The ground-state spin of V₁₁ as an 11-site fragment of the triangular lattice

Sites 1, 6, 11 are V⁴⁺ (s = 1/2); sites 2, 3, 4, 5, 7, 8, 9, 10 are V³⁺ (s = 1). H = Σ J Sᵢ·Sⱼ over 16 bonds (model values, cm⁻¹):
J = 60 on 1–2, 4–6, 5–6, 6–7, 6–8, 10–11
J = 30 on 4–7, 5–8
J = 20 on 3–6, 6–9
J = −10 on 2–3, 3–4, 3–5, 7–9, 8–9, 9–10
Without diagonalizing, which total spin from 1/2 to 19/2 has the least energy E(S)? M is the total Sᶻ.

Bounds are rounded outwards (lower ones down, upper ones up) unless marked “about”. Differences and the percentage come from the printed bounds.

Lieb–Mattis fails on the loop 4–6–7–4, with its 3 antiferromagnetic bonds. A best collinear state turns 2, 3, 4, 5, 7, 8, 9, 10 down and frustrates 4–7, 5–8, for an energy −320 + 2×60 = −200 and |M| = 13/2. A matrix-product state certifies E(7/2) ≤ −324.12. Any sector with a lower bound above that is out.

Split H − 64M into solvable pieces, whose minima add up to a lower bound. S(A) sums the spins on the sites A, and a ⊗ b → c gives the sizes of two spins and of their sum. M′ is a piece's own M:
  60 S₁·S₂ − 64M′ is least at 1/2 ⊗ 1 → 1/2: 60×(−1) − 64×(1/2) = −92; likewise S₁₀·S₁₁
  −10 S₂·S₃ is least at 1 ⊗ 1 → 2: 10×(−1) = −10; likewise S₉·S₁₀
  −10 S₃·S₄ is least at 1 ⊗ 1 → 2: 10×(−1) = −10; likewise S₃·S₅, S₇·S₉ and S₈·S₉
  16 S₄·S₇ − 32M′ is least at 1 ⊗ 1 → 1: 16×(−1) − 32×1 = −48; likewise S₅·S₈
  6 S₆·S(4,5,7,8) is least at 1/2 ⊗ 4 → 7/2: 6×(−2.5) = −15
  20 S₆·S(3,4,5,7,8) is least at 1/2 ⊗ 5 → 9/2: 20×(−3) = −60; likewise S₆·S(4,5,7,8,9)
  7 S(4,6,7)² − 32M′ is least at spin 3/2: 7×3.75 − 32×(3/2) = −21.75; likewise S(5,6,8)²
Bonds in several pieces get their full J: 2×20 + 14 + 6 = 60 on 4–6; 16 + 14 = 30 on 4–7 (and bonds equivalent by symmetry). The pieces' fields total 64 on 1, 2, 10, 11; 0 on 3, 9; 2×32 = 64 on 4…8. The field missing on single spins costs at most 2×64×1 = 128. Subtract the squares' s(s+1) terms, 66.5. The sum is −2×92 − 2×10 − 4×10 − 2×48 − 15 − 2×60 − 2×21.75 − 128 − 66.5 = −713, so at M = S, E(S) ≥ −713 + 64S. That reaches −324.12 at S ≈ 6.08, and excludes S ≥ 13/2.

A moment bound minimizes ⟨H⟩ requiring only ⟨O†O⟩ ≥ 0 for spin polynomials O of a given degree (at degree 3, scalars and vectors on connected sites), and that S² acts as S(S+1) in the moments used. Optimality adds two facts about a sector's lowest state: ⟨[H, Sᵢ·Sⱼ×Sₖ]⟩ = 0, and ⟨[O, [H, O]]⟩ ≥ 0 for O = Σ c Sᵢ·Sⱼ. Certified bounds on E(S) (costs are for S = 7/2), with a dash where one wasn't run:
S | multiplets | degree 1 (22 moments, <0.1 s) ≥ | degree 2 (440, 0.2 s) ≥ | + optimality (440, 0.4 s) ≥ | + degree 3 (1207, 2 s) ≥ | trial ≤
1/2 | 1158 | −459.08 | −321.11 | – | – | –
3/2 | 1865 | −476.52 | −326.26 | −325.03 | −319.15 | –
5/2 | 1940 | −490.32 | −329.44 | −328.32 | −322.79 | −321.94
7/2 | 1532 | −501.33 | −330.72 | −329.85 | −324.77 | −324.12
9/2 | 956 | −509.52 | −326.77 | −326.27 | −323.75 | −323.60
11/2 | 473 | −514.21 | −311.22 | – | – | –
The spins not listed are already excluded.

Degree 1 removes none; degree 2 removes S = 1/2 and 11/2; optimality removes none; degree 3 removes S = 3/2, 5/2 and 9/2. E(7/2) is enclosed to 0.65 cm⁻¹ (0.20% of 324.12). So the ground state has S = 7/2, and not the collinear 13/2. The lowest level of another spin lies between −323.75 + 324.12 = 0.37 and −323.6 + 324.77 = 1.17 cm⁻¹ higher. In H − hM, no higher spin crosses before h = 0.37 cm⁻¹, about 0.40 T at g = 2 (0.9337 cm⁻¹ per tesla).

Uncertified mean ⟨Sᶻᵢ⟩ at M = S = 7/2 in the last relaxation (trial state in brackets): −0.16 (−0.16) on {1,11}, 0.55 (0.56) on {2,10}, 0.77 (0.76) on {3,9}, 0.38 (0.38) on {4,5,7,8}, −0.34 (−0.34) on {6}.